Certifying the spin gap of the dianion of 1,8-naphthoquinodimethane in the Pariser–Parr–Pople model

The neutral parent is C₁₂H₁₀, with the SMILES [CH2]c1cccc2cccc([CH2])c12. Its 12 carbons, numbered in that order, have one π orbital each, and the 13 bonds are 1–2–…–11, 2–12, 6–12 and 10–12. The Hamiltonian is H = −t Σ hᵢⱼ + U Σ nᵢ↑nᵢ↓ + Σ Vᵢⱼ(nᵢ − 1)(nⱼ − 1), where hᵢⱼ = Σσ (c†ᵢσ cⱼσ + h.c.) hops along a bond. Here t = 2.4 eV and U = 11.26 eV. The geometry is idealized as flat, with bonds of 1.4 Å, regular rings and radial bonds from the rings. The last sum has each pair of atoms once. At r Å apart, Vᵢⱼ is Ohno's form U/√(1 + (Ur/14.4)²) rounded to 0.01 eV, which at the shortest distances gives 7.59 eV at 1.40 Å, 5.25 eV at 2.425 Å and 4.68 eV at 2.80 Å.

For 14 π electrons in this finite lattice model, E(S) is the lowest energy with total spin S. Which spin lies lowest, and by how much?

Bounds are rounded outwards (lower ones down, upper ones up). Gaps and percentages come from the rounded numbers.

The Hückel levels are ±5.746, ±4.157, ±3.614, ±2.400 (twice) and 0 (twice) eV, so 14 free electrons close a shell below a gap of 2.400 eV. The table has the first four of the six possible spins.

S | multiplets | free electrons | E(S) ≤ (Lanczos vector)
0 | 169,884 | −36.63 | −4.313
1 | 283,140 | −34.23 | −2.368
2 | 141,570 | −31.83 | −0.374
3 | 30,030 | −25.82 | 4.630

The trial states suggest Δ = E(1) − E(0) ≈ 1.945 eV, but a positive lower bound on Δ needs a lower bound on E(1) above −4.313 eV. We minimize ⟨H⟩ over moments for which ⟨A†B⟩ is a positive semidefinite matrix, and verify the dual solution in interval arithmetic. The sector enters as ⟨A†Z⟩ = 0 for Z = Σnᵢ − 14 and the total Sᶻ − S and S⁺, which annihilate a multiplet's top state. Moments are averaged over the symmetry (1↔11, 2↔10, 3↔9, 4↔8, 5↔7). Rung 0 draws A and B from 1, cᵢσ, nᵢ, nᵢ↑nᵢ↓, cᵢ↑cᵢ↓ and the spins Sᵢ, and each later rung adds a family, all together with adjoints, spin-rotated images and i ↔ j.

rung | added | moments | seconds | E(0) ≥ | E(1) ≥ | Δ ≥ | Δ ≤
0 | – | 261 and 474 | 1.2 | −12.546 | −10.552 | −6.239 | 10.178
1 | nᵢ↓cᵢ↑ on the 12 atoms | 364 and 680 | 1.1 | −9.599 | −8.277 | −3.964 | 7.231
2 | c†ᵢσ cⱼσ′ and cᵢσ cⱼσ′ on the 13 bonds | 846 and 1966 | 13 | −6.296 | −5.008 | −0.695 | 3.928
3 | Sᶻᵢcⱼ↑ + S⁻ᵢcⱼ↓ on the 13 bonds | 1232 and 2738 | 24 | −5.882 | −4.497 | −0.184 | 3.514
4 | nᵢcⱼ↑ on the 13 bonds | 1866 and 4024 | 55 | −5.379 | −4.041 | 0.272 | 3.011

Rung 4 is the first to prove Δ > 0, and the last bracket is 141% as wide as the expected gap. For the other spins, rung 2 without the condition on S⁺ gives E(S) ≥ −2.410 eV for all S ≥ 2. So the ground state is a singlet, and these bounds put every other spin at least 0.272 eV higher. The differences of each rung's two lower bounds, 1.322, 1.288, 1.385 and 1.338 eV from rung 1 on, are only estimates. At rung 2, a rotation-invariant mixture with only ⟨S²⟩ ≥ 2 has 846 moments and gives E(1) ≥ −6.217 eV, a loss of 1.209 eV. Keeping Sᶻ = 1 but dropping the condition on S⁺ gives −5.045 eV, a loss of 0.037 eV.

Some uncertified moments at rung 4, beside the symmetry-averaged trial states', are:

moment | S = 0, optimum | S = 0, trial | S = 1, optimum | S = 1, trial
⟨Sᶻ₁⟩ | 0.000 | 0.000 | 0.199 | 0.239
⟨Sᶻ₂⟩ | 0.000 | 0.000 | 0.024 | 0.038
⟨Sᶻ₃⟩ | 0.000 | 0.000 | 0.068 | 0.003
⟨Sᶻ₄⟩ | 0.000 | 0.000 | 0.077 | 0.081
⟨Sᶻ₅⟩ | 0.000 | 0.000 | 0.061 | 0.103
⟨Sᶻ₆⟩ | 0.000 | 0.000 | 0.039 | −0.027
⟨Sᶻ₁₂⟩ | 0.000 | 0.000 | 0.102 | 0.096
⟨h₁₂⟩ | 1.353 | 1.422 | 1.140 | 1.080
⟨h₂₃⟩ | 0.949 | 0.901 | 1.017 | 1.028
⟨h₂,₁₂⟩ | 0.900 | 0.846 | 0.933 | 0.890
⟨h₃₄⟩ | 1.293 | 1.341 | 1.147 | 1.278
⟨h₄₅⟩ | 1.238 | 1.256 | 1.142 | 0.997
⟨h₅₆⟩ | 1.008 | 0.980 | 1.044 | 1.040
⟨h₆,₁₂⟩ | 1.119 | 1.189 | 0.954 | 1.072
electrons per orbital at 0.000 | 1.844 | 1.911 | 1.469 | 1.463
electrons per orbital at 2.400 | 0.149 | 0.095 | 0.519 | 0.503
electrons per orbital at 3.614 | 0.068 | 0.070 | 0.091 | 0.132
electrons per orbital at 4.157 | 0.040 | 0.035 | 0.044 | 0.062

For the plain Hubbard model on the same graph, in units of t, the first rungs give these lower bounds on Δ.

model | E(0) ≤ | E(1) ≤ | difference | rung 1 | rung 2
Hubbard, U = 1t | −11.281 | −10.474 | 0.807 | 0.411 | 0.436
Hubbard, U = 2t | −7.678 | −7.027 | 0.651 | −0.169 | −0.076
Hubbard, U = 4t | −1.445 | −1.008 | 0.437 | −1.096 | −0.822